Ground-state bootstrap of a loop of four Josephson junctions

Superconducting islands 1, 2 and 3 and the ground, 0, are joined by the junctions 1–0, 1–3 (area 2), 2–0 (area 0.75) and 2–3 (flux phase π). A junction of the default area, 1, has capacitance C and Josephson energy 15, in units of e²/2C. A further capacitance C joins each of 1–0, 2–0 and 3–0. H = 4nᵀc⁻¹n + V, where c is the capacitance matrix in units of C, nⱼ = −i ∂/∂φⱼ counts Cooper pairs, with no cut-off, and
  V = −15 cos φ₁ − 11.25 cos φ₂ − 30 cos(φ₁ − φ₃) + 15 cos(φ₂ − φ₃).
Bound the ground energy E₀ on both sides.

Bounds, including derived ones, are rounded outwards (lower ones down, upper ones up). Gaps and growth factors come from the printed numbers.

Here c = [4, 0, −2; 0, 2.75, −1; −2, −1, 4], so the charging energy is (40n₁² + 16n₁n₂ + 44n₁n₃ + 48n₂² + 32n₂n₃ + 44n₃²)/29. The ground state is invariant under (φ₁, φ₂, φ₃) → (−φ₁, −φ₂, −φ₃). For an angle θ, write i[H, θ] = 2κm with [θ, m] = i, and V′ = i[m, V]. The stationarity of m sin tθ is the recursion 2κt⟨m cos tθ m⟩ = ⟨V′ sin tθ⟩ − ½κt³⟨cos tθ⟩. For instance, at t = 1:
  θ = φ₁: κ = 40/29, m = n₁ + 0.2n₂ + 0.55n₃, V′ = 15 sin φ₁ + 2.25 sin φ₂ + 13.5 sin(φ₁ − φ₃) + 5.25 sin(φ₂ − φ₃)
    ⟨m cos θ m⟩ = (1740 − 160⟨cos φ₁⟩ + 1566⟨cos φ₃⟩ − 1740⟨cos 2φ₁⟩ − 261⟨cos(φ₁ + φ₂)⟩ + 261⟨cos(φ₁ − φ₂)⟩ − 1566⟨cos(2φ₁ − φ₃)⟩ − 609⟨cos(φ₁ + φ₂ − φ₃)⟩ + 609⟨cos(φ₁ − φ₂ + φ₃)⟩)/640
  θ = φ₁ − φ₃: κ = 40/29, m = 0.45n₁ − 0.2n₂ − 0.55n₃, V′ = 6.75 sin φ₁ − 2.25 sin φ₂ + 30 sin(φ₁ − φ₃) − 5.25 sin(φ₂ − φ₃)
    ⟨m cos θ m⟩ = (3480 + 783⟨cos φ₃⟩ − 160⟨cos(φ₁ − φ₃)⟩ − 609⟨cos(φ₁ − φ₂)⟩ − 783⟨cos(2φ₁ − φ₃)⟩ + 261⟨cos(φ₁ + φ₂ − φ₃)⟩ − 261⟨cos(φ₁ − φ₂ − φ₃)⟩ − 3480⟨cos(2φ₁ − 2φ₃)⟩ + 609⟨cos(φ₁ + φ₂ − 2φ₃)⟩)/640

For a real periodic F, H is the local energy ε = (H exp F)/exp F plus a positive form in the operators ∂ⱼ − ∂ⱼF. Take
  F = 1.4 cos φ₁ + 1.1 cos φ₂ + 3 cos(φ₁ − φ₃) − 1.4 cos(φ₂ − φ₃)
  ∂₁F = −1.4 sin φ₁ − 3 sin(φ₁ − φ₃)
  ∂₂F = −1.1 sin φ₂ + 1.4 sin(φ₂ − φ₃)
  ∂₃F = 3 sin(φ₁ − φ₃) − 1.4 sin(φ₂ − φ₃)
  ε = (−30704 − 37900 cos φ₁ − 27345 cos φ₂ − 2632 cos φ₃ + 3920 cos 2φ₁ + 1232 cos(φ₁ + φ₂) − 75000 cos(φ₁ − φ₃) + 4648 cos(φ₁ − φ₂) + 2904 cos 2φ₂ + 35100 cos(φ₂ − φ₃) + 7560 cos(2φ₁ − φ₃) + 104 cos(φ₁ + φ₂ − φ₃) − 2744 cos(φ₁ − φ₂ + φ₃) + 2640 cos(φ₁ − φ₂ − φ₃) − 4928 cos(2φ₂ − φ₃) + 18000 cos(2φ₁ − 2φ₃) − 5880 cos(φ₁ + φ₂ − 2φ₃) + 5880 cos(2φ₂ − 2φ₃))/2900
A sum of squares proves ε ≥ −45.5, so E₀ ≥ −45.5.

At level L, an operator O combines products of up to L of V's exponentials, and of up to L − 1 with one nⱼ. Every state has ⟨O†O⟩ ≥ 0, and the ground state is stationary and has ⟨O†[H, O]⟩ ≥ 0 too. The least and greatest ⟨H⟩ that they allow bound E₀, by exactly checked semidefinite duals. The gap is from the lower bound to the best trial energy, relative to the zero-point energy, E₀ − min V ≈ 10.2.

L | operators | lower, from ⟨O†O⟩ alone | lower | upper | gap | seconds
1 | 12 | −44.87 | −44.47 | none | 0.14 | 0.06
2 | 62 | −43.15 | −43.055 | −41.15 | 0.0040 | 6

Trial states give E₀ ≤ −39.76 (a product state) and E₀ ≤ −43.014 (all |nⱼ| ≤ 9). With constraints left out at level 2:

restriction | lower | distance from the best trial energy grows by
no exponential multiplies an nⱼ | −43.30 | ×7.0
only multiples of one term's angle | −43.112 | ×2.4
⟨O†[H, O]⟩ ≥ 0 only at level 1, stationarity kept | −43.15 | ×3.3
no product of two exponentials | −43.27 | ×6.2
no new operator uses φ₂ | −43.22 | ×5.0

The constraints bound other means too. The last two columns are uncertified.

mean of | certified at level 2, with ⟨H⟩ ≤ the trial energy | an optimum of ⟨O†O⟩ ≥ 0 at level 1 | product state
cos φ₁ | [0.647, 0.682] | 0.66 | 0.70
cos(φ₁ − φ₃) | [0.8732, 0.8800] | 0.87 | 0.81
cos φ₂ | [0.14, 0.26] | 0.31 | 0.31
cos(φ₂ − φ₃) | [−0.636, −0.595] | −0.61 | −0.53
n₁² | [2.064, 2.115] | 1.81 | 1.77
n₁n₂ | [−0.052, −0.019] | −0.052 | 0 within 10⁻⁴
n₃² | [2.022, 2.097] | 1.67 | 1.63

O = sin φ₁ − sin φ₂ − 0.7 sin(φ₁ − φ₃) − 0.7 sin(φ₂ − φ₃) has zero mean, ⟨O[H, O]⟩ ≤ 1.319 and ⟨O²⟩ ≥ 3.978, so E₁ − E₀ ≤ 0.332 (diagonalization gives 0.148). With a flux phase of 0 on junction 2–3 instead, level 2 and a trial state put E₀ in [−58.80061, −58.79977], lower by at least 15.7. The harmonic approximation min V + ½Σω, with min V ≈ −53.254 and ω ≈ 4.76, 7.21, 9.44, gives −42.549, which is provably too high.